Choosing moments to bound the energy of 2-pyrone in the Pariser–Parr–Pople model

The molecule is C₅H₄O₂, with the SMILES O=C1C=CC=CO1. Its seven heavy atoms, numbered in that order, have one π orbital each, and the seven bonds are 1–2–…–7 and 2–7. The Hamiltonian is H = −t Σ hᵢⱼ + Σ εᵢnᵢ + U Σ nᵢ↑nᵢ↓ + Σ Vᵢⱼ(nᵢ − zᵢ)(nⱼ − zⱼ), where hᵢⱼ = Σσ (c†ᵢσ cⱼσ + h.c.) hops along a bond. Here t = 2.4 eV and U = 8 eV. The site energy εᵢ is −4 eV on oxygen 1, −10 eV on oxygen 7, and 0 elsewhere. The core charge zᵢ is 2 on atom 7, and 1 elsewhere. The geometry is idealized as flat, with bonds of 1.4 Å, regular rings and radial bonds from the rings. The last sum has each pair of atoms once. At r Å apart, Vᵢⱼ is the screened form U/(2√(1 + 0.6117r²)) rounded to 0.01 eV, which at the shortest distances gives 2.70 eV at 1.40 Å, 1.87 eV at 2.42 Å and 1.66 eV at 2.80 Å.

E₀ is the lowest energy of this finite lattice model with eight π electrons. Which of 12 families of constraints raise a lower bound on it most cheaply?

Bounds are rounded outwards (lower ones down, upper ones up), and in the table of candidates, shares between 1.5% and 2% are rounded down. Unless stated otherwise, gaps and percentages come from the printed numbers.

The Hückel levels are −11.135, −5.208, −3.794, −1.922, 1.007, 2.648 and 4.405 eV, so eight free electrons close a shell below a gap of 2.929 eV, at a total of −44.12 eV. With the interaction, the best determinant found, which breaks spin symmetry with |n↑ − n↓| up to 0.13, gives E₀ ≤ −27.7882 eV, and a Lanczos vector of spin 0 over 1225 determinants gives E₀ ≤ −28.9296 eV. Their difference, 1.1414 eV, serves as the correlation energy.

A ground state makes the matrix ⟨A†B⟩ positive semidefinite for A, B in any list of operators, and has ⟨A†(Σnᵢ − 8)⟩ = 0, so the least ⟨H⟩ under these conditions is a lower bound. The first list has 1, cᵢσ, nᵢ, nᵢ↑nᵢ↓, cᵢ↑cᵢ↓, the spins Sᵢ and their adjoints. Averaging over spin rotations leaves 161 unknown moments, and the bound is −34.6870 eV. No state has the optimal moments found. They make atom 5 empty, single and double with probabilities p₀ = 0.000, p₁ = 1.000 and p₂ = 0.000, for which Cauchy–Schwarz limits √(⟨h₄₅⟩² + ⟨h₅₆⟩²) to √(8p₁)(√p₀ + √p₂) = 0.00, yet they have √(1.063² + 1.573²) = 1.90.

At atom 2 the equations of motion are
  [c₂↑, H] = −2.4c₁↑ − 2.4c₃↑ − 2.4c₇↑ + 8n₂↓c₂↑ + φc₂↑,
  [n₂↓c₂↑, H] = 8n₂↓c₂↑ + φn₂↓c₂↑ − 2.4(n₂↓c₁↑ − S⁻₂c₁↓ + c†₁↓c₂↑c₂↓) − 2.4(n₂↓c₃↑ − S⁻₂c₃↓ + c†₃↓c₂↑c₂↓) − 2.4(n₂↓c₇↑ − S⁻₂c₇↓ + c†₇↓c₂↑c₂↓),
where φ = 2.7(n₁ − 1) + 2.7(n₃ − 1) + 2.7(n₇ − 2) + 1.87(n₄ − 1) + … is the potential of the other atoms.
They suggest some of these 12 candidates, each taken together with adjoints, spin-rotated images and i ↔ j:
- Hubbard operators: nᵢ↓cᵢ↑ on the 7 atoms
- bond hops: c†ᵢσ cⱼσ′ on the 7 bonds
- bond pairs: cᵢσ cⱼσ′ on the 7 bonds
- spin-dressed electrons: Sᶻᵢcⱼ↑ + S⁻ᵢcⱼ↓ on the 7 bonds
- charge-dressed electrons: nᵢcⱼ↑ on the 7 bonds
- pair-dressed holes: c†ⱼ↓cᵢ↑cᵢ↓ on the 7 bonds
- spin-3/2 operators: S⁺ᵢcⱼ↓ on the 7 bonds
- spin twists: Sᵢ×Sⱼ on the 7 bonds
- distant spin dressings: Sᶻᵢcₖ↑ + S⁻ᵢcₖ↓ on the 8 pairs i, k two bonds apart
- distant pair dressings: c†ₖ↓cᵢ↑cᵢ↓ on the 8 pairs i, k two bonds apart
- two-site density matrices: ρ ⪰ 0 on the 7 bonds
- three-site density matrices: ρ ⪰ 0 on the 8 connected triples

Each round tries every candidate left. The table gives the share of the remaining gap that it closes, and in brackets the moments that it adds. Of those that close at least 2% and a third of the round's largest share, the best per added moment is kept. A row ends when its family is kept. We stop after six rounds. Figures for sets whose bounds aren't printed use unrounded values.

candidate | round 1 | round 2 | round 3 | round 4 | round 5 | round 6
Hubbard operators | 80% (63) | 72% (42)
bond hops | 83% (195) | 75% (181) | 44% (181)
bond pairs | 47% (91) | 24% (77) | 0.1% (77) | 6% (61) | 5% (61) | 1% (61)
spin-dressed electrons | 0% (167) | 41% (146) | 36% (216) | 48% (192)
charge-dressed electrons | 51% (167) | 32% (146) | 50% (216) | 27% (192) | 33% (304)
pair-dressed holes | 48% (152) | 24% (138) | 6% (208) | 20% (192) | 19% (304) | 29% (424)
spin-3/2 operators | 0% (122) | 6% (108) | 0% (108) | 1.5% (84) | 3% (52) | 1% (52)
spin twists | 0% (21) | 12% (21) | 0% (21) | 8% (63) | 3% (47) | 1.7% (47)
distant spin dressings | 0% (205) | 10% (205) | 12% (243) | 25% (211) | 22% (355) | 31% (458)
distant pair dressings | 3% (186) | 7% (186) | 10% (250) | 5% (250) | 11% (385) | 18% (512)
two-site density matrices | 35% (21)
three-site density matrices | 75% (589) | 62% (568) | 43% (544) | 35% (472) | 30% (408) | 25% (336)

round | added | moments | largest block | seconds for the kept set | E₀ ≥ | gap/correlation energy
1 | two-site density matrices | 182 | 14 | 0.2 | −32.6544 | 326%
2 | Hubbard operators | 224 | 14 | 0.2 | −29.9614 | 90%
3 | bond hops | 405 | 28 | 0.4 | −29.5073 | 51%
4 | spin-dressed electrons | 597 | 28 | 0.6 | −29.2287 | 26%
5 | charge-dressed electrons | 901 | 42 | 1.8 | −29.1299 | 18%
6 | three-site density matrices | 1237 | 42 | 3.4 | −29.0805 | 13%

The spin-dressed electrons work together with the two-site density matrices: they raise the bound by under 0.001 eV in round 1, but by 1.524 eV in round 2. Once the Hubbard operators are in, the gain from bond hops falls from 2.792 eV to 0.4541 eV. Leaving one family out of the final set multiplies its gap by 1.00 (two-site density matrices), 2.0 (Hubbard operators), 1.20 (bond hops), 1.95 (spin-dressed electrons), 1.38 (charge-dressed electrons) and 1.33 (three-site density matrices).

Here are some uncertified moments of the optima found, beside the trial state's. Spin correlations are left out where the energy needn't fix them yet.

moment | round 1 | round 2 | round 6 | trial state
⟨n₁⟩ | 1.446 | 1.492 | 1.530 | 1.531
⟨n₂⟩ | 0.856 | 0.828 | 0.808 | 0.796
⟨n₃⟩ | 1.002 | 0.991 | 0.986 | 0.988
⟨n₄⟩ | 0.995 | 0.965 | 0.951 | 0.948
⟨n₅⟩ | 1.004 | 1.012 | 1.019 | 1.023
⟨n₁↑n₁↓⟩ | 0.458 | 0.508 | 0.548 | 0.550
⟨n₂↑n₂↓⟩ | 0.047 | 0.125 | 0.116 | 0.113
⟨n₃↑n₃↓⟩ | 0.062 | 0.134 | 0.151 | 0.160
⟨n₄↑n₄↓⟩ | 0.060 | 0.138 | 0.139 | 0.145
⟨n₅↑n₅↓⟩ | 0.076 | 0.164 | 0.174 | 0.181
⟨h₁₂⟩ | 1.281 | 1.370 | 1.363 | 1.387
⟨h₂₃⟩ | 1.216 | 0.971 | 0.914 | 0.883
⟨h₂₇⟩ | 0.800 | 0.776 | 0.802 | 0.798
⟨h₃₄⟩ | 1.309 | 1.363 | 1.412 | 1.453
⟨h₄₅⟩ | 1.303 | 1.087 | 1.007 | 0.967
⟨S₁·S₂⟩ | – | – | −0.239 | −0.248
⟨S₂·S₃⟩ | – | – | −0.123 | −0.108
⟨S₂·S₇⟩ | – | – | −0.070 | −0.068
⟨S₃·S₄⟩ | – | – | −0.346 | −0.349

The mean occupations per one-electron orbital, each rounded on its own, are:

level | round 1 | round 2 | round 6 | trial state
−11.135 | 1.938 | 1.960 | 1.961 | 1.964
−5.208 | 1.917 | 1.946 | 1.950 | 1.951
−3.794 | 1.949 | 1.932 | 1.916 | 1.922
−1.922 | 1.955 | 1.770 | 1.823 | 1.837
1.007 | 0.217 | 0.252 | 0.196 | 0.180
2.648 | 0.006 | 0.103 | 0.104 | 0.091
4.405 | 0.018 | 0.038 | 0.050 | 0.056

With the multipliers checked in interval arithmetic, the families kept give −29.0805 ≤ E₀ ≤ −28.9296 eV.